Testing the harmonic approximation for a quadratic-plus-octic potential in three dimensions

(a) A particle in three dimensions has H = −∇² + V with V = r⁸/4 + r²/4 (ħ²/2m = 1). E₀ is its lowest energy. Let C be the estimate of E₀ from the harmonic approximation at the minimum of V. Prove or refute the claim E₀ ≥ C.
(b) E₀ is its lowest energy with angular momentum ℓ = 1. The rest is as in (a).
(c) E₀ is its lowest energy with angular momentum ℓ = 3. The rest is as in (a).

Bounds are rounded outwards (lower ones down, upper ones up). Gaps and percentages come from the rounded numbers as printed.

(a) The ground state has no node, so work among radial states. Here ∇²ψ = ψ″ + 2ψ′/r, with weight r².

V is least at r = 0, where V ≈ (1/4)r², a 3-dimensional oscillator. So C = 3(1/2) = 3/2 = 1.5.

For real W(r), integrating ‖ψ′ + Wψ‖² by parts gives H = A†A + U, with A = d/dr + W and U = V + div W − W², where div W = W′ + 2W/r (it is enough to treat ψ that vanish near r = 0). As A†A ≥ 0, E₀ ≥ inf U, and a number lies under U if the difference can be written with no negative term. With W = ar, U = r⁸/4 + (1/4 − a²)r² + 3a, and inf U is largest near a = 1.32. For W = r,
  div W = 3 and W² = r²
  U = r⁸/4 − 3r²/4 + 3
  U − 19/8 = r⁸/4 − 3r²/4 + 5/8 = (r² − 1)²(r⁴/4 + r²/2 + 5/8) + r⁴/8 ≥ 0
so E₀ ≥ 19/8 = 2.375. That exceeds C, so the claim is true here.

Upper bound. The mean energy of any trial state is at least E₀. The state ψ = e^(−ar²/2) has ⟨rⁿ⁺²⟩/⟨rⁿ⟩ = (n + 3)/(2a), and kinetic energy 3a/2. So ⟨H⟩ = 3a/2 + 945/(64a⁴) + 3/(8a), which has a minimum near a = 2.11, and a = 2 gives E₀ ≤ 3 + 945/1024 + 3/16 = 4209/1024 < 4.111.

A more flexible state does better. Take ψ = (1 + r²)φ with φ = e^(−3r²/2), so that ψ′/φ = −3r³ − r. Averaging over the normalized φ², ⟨rⁿ⁺²⟩/⟨rⁿ⟩ = (n + 3)/6, so ⟨r²⟩ = 1/2, ⟨r⁴⟩ = 5/12, ⟨r⁶⟩ = 35/72, ⟨r⁸⟩ = 35/48, ⟨r¹⁰⟩ = 385/288 and ⟨r¹²⟩ = 5005/1728. Then
  norm = ⟨r⁴ + 2r² + 1⟩ = 5/12 + 1 + 1 = 29/12
  kinetic = ⟨9r⁶ + 6r⁴ + r²⟩ = 35/8 + 5/2 + 1/2 = 59/8
  potential = ⟨r¹²/4 + r¹⁰/2 + r⁸/4 + r⁶/4 + r⁴/2 + r²/4⟩ = 5005/6912 + 385/576 + 35/192 + 35/288 + 5/24 + 1/8 = 14029/6912
and E₀ ≤ (59/8 + 14029/6912)/(29/12) = 65005/16704 < 3.892.

So 2.375 ≤ E₀ ≤ 3.892, a gap of 40% of the zero-point energy. Numerically (uncertified) E₀ ≈ 3.8091. On the same scale the lower bound misses it by 38%, and the upper bounds 4.111 and 3.892 by 7.9% and 2.2%. C = 1.5 lies below the numerical E₀ by 61% of that scale.

(b) Writing ψ = rYf(r), with Y a spherical harmonic, makes f a radial function in 5 dimensions, with ∇²f = f″ + 4f′/r and weight r⁴.

V is least at r = 0, where V ≈ (1/4)r², a 5-dimensional oscillator. So C = 5(1/2) = 5/2 = 2.5.

For real W(r), integrating ‖f′ + Wf‖² by parts gives H = A†A + U, with A = d/dr + W and U = V + div W − W², where div W = W′ + 4W/r (it is enough to treat f that vanish near r = 0). With W = ar, U = r⁸/4 + (1/4 − a²)r² + 5a, and inf U is largest near a = 1.76. For W = 2r,
  div W = 10 and W² = 4r²
  U = r⁸/4 − 15r²/4 + 10
  U − 45/8 = r⁸/4 − 15r²/4 + 35/8 = (1/4)(r⁴ − 7/3)² + (7/6)(r² − 45/28)² + 1/2016 ≥ 0
so E₀ ≥ 45/8 > 5.62. That exceeds C, so the claim is true here.

Upper bound. The state f = e^(−ar²/2) has ⟨rⁿ⁺²⟩/⟨rⁿ⟩ = (n + 5)/(2a), and kinetic energy 5a/2. So ⟨H⟩ = 5a/2 + 3465/(64a⁴) + 5/(8a), which has a minimum near a = 2.46, and a = 5/2 gives E₀ ≤ 25/4 + 693/500 + 1/4 = 3943/500 < 7.89.

A more flexible state does better. Take f = (1 + 7r²/4)φ with φ = e^(−7r²/4), so that f′/φ = −49r³/8. Averaging over the normalized φ², ⟨rⁿ⁺²⟩/⟨rⁿ⟩ = (n + 5)/7, so ⟨r²⟩ = 5/7, ⟨r⁴⟩ = 5/7, ⟨r⁶⟩ = 45/49, ⟨r⁸⟩ = 495/343, ⟨r¹⁰⟩ = 6435/2401 and ⟨r¹²⟩ = 96525/16807. Then
  norm = ⟨49r⁴/16 + 7r²/2 + 1⟩ = 35/16 + 5/2 + 1 = 91/16
  kinetic = ⟨2401r⁶/64⟩ = 2205/64
  potential = ⟨49r¹²/64 + 7r¹⁰/8 + r⁸/4 + 49r⁶/64 + 7r⁴/8 + r²/4⟩ = 96525/21952 + 6435/2744 + 495/1372 + 45/64 + 5/8 + 5/28 = 3375/392
and E₀ ≤ (2205/64 + 3375/392)/(91/16) < 7.58.

So 5.62 ≤ E₀ ≤ 7.58, a gap of 26% of the height above the bottom of the well. Numerically (uncertified) E₀ ≈ 7.452. On the same scale the lower bound misses it by 25%, and the upper bounds 7.89 and 7.58 by 5.9% and 1.7%. C = 2.5 lies below the numerical E₀ by 66% of that scale.

(c) Writing ψ = r³Yf(r), with Y a spherical harmonic, makes f a radial function in 9 dimensions, with ∇²f = f″ + 8f′/r and weight r⁸.

V is least at r = 0, where V ≈ (1/4)r², a 9-dimensional oscillator. So C = 9(1/2) = 9/2 = 4.5.

For real W(r), integrating ‖f′ + Wf‖² by parts gives H = A†A + U, with A = d/dr + W and U = V + div W − W², where div W = W′ + 8W/r (it is enough to treat f that vanish near r = 0). With W = ar, U = r⁸/4 + (1/4 − a²)r² + 9a, and inf U is largest near a = 2.49. For W = 2r,
  div W = 18 and W² = 4r²
  U = r⁸/4 − 15r²/4 + 18
  U − 109/8 = r⁸/4 − 15r²/4 + 35/8 = (1/4)(r⁴ − 7/3)² + (7/6)(r² − 45/28)² + 1/2016 ≥ 0
so E₀ ≥ 109/8 > 13.6. That exceeds C, so the claim is true here.

Upper bound. The state f = e^(−ar²/2) has ⟨rⁿ⁺²⟩/⟨rⁿ⟩ = (n + 9)/(2a), and kinetic energy 9a/2. So ⟨H⟩ = 9a/2 + 19305/(64a⁴) + 9/(8a), which has a minimum near a = 3.08, and a = 3 gives E₀ ≤ 27/2 + 715/192 + 3/8 = 3379/192 < 17.6.

So 13.6 ≤ E₀ ≤ 17.6, a gap of 24% of the height above the bottom of the well. Numerically (uncertified) E₀ ≈ 16.89. On the same scale the lower bound misses it by 19%, and the upper by 4.2%. C = 4.5 lies below the numerical E₀ by 73% of that scale.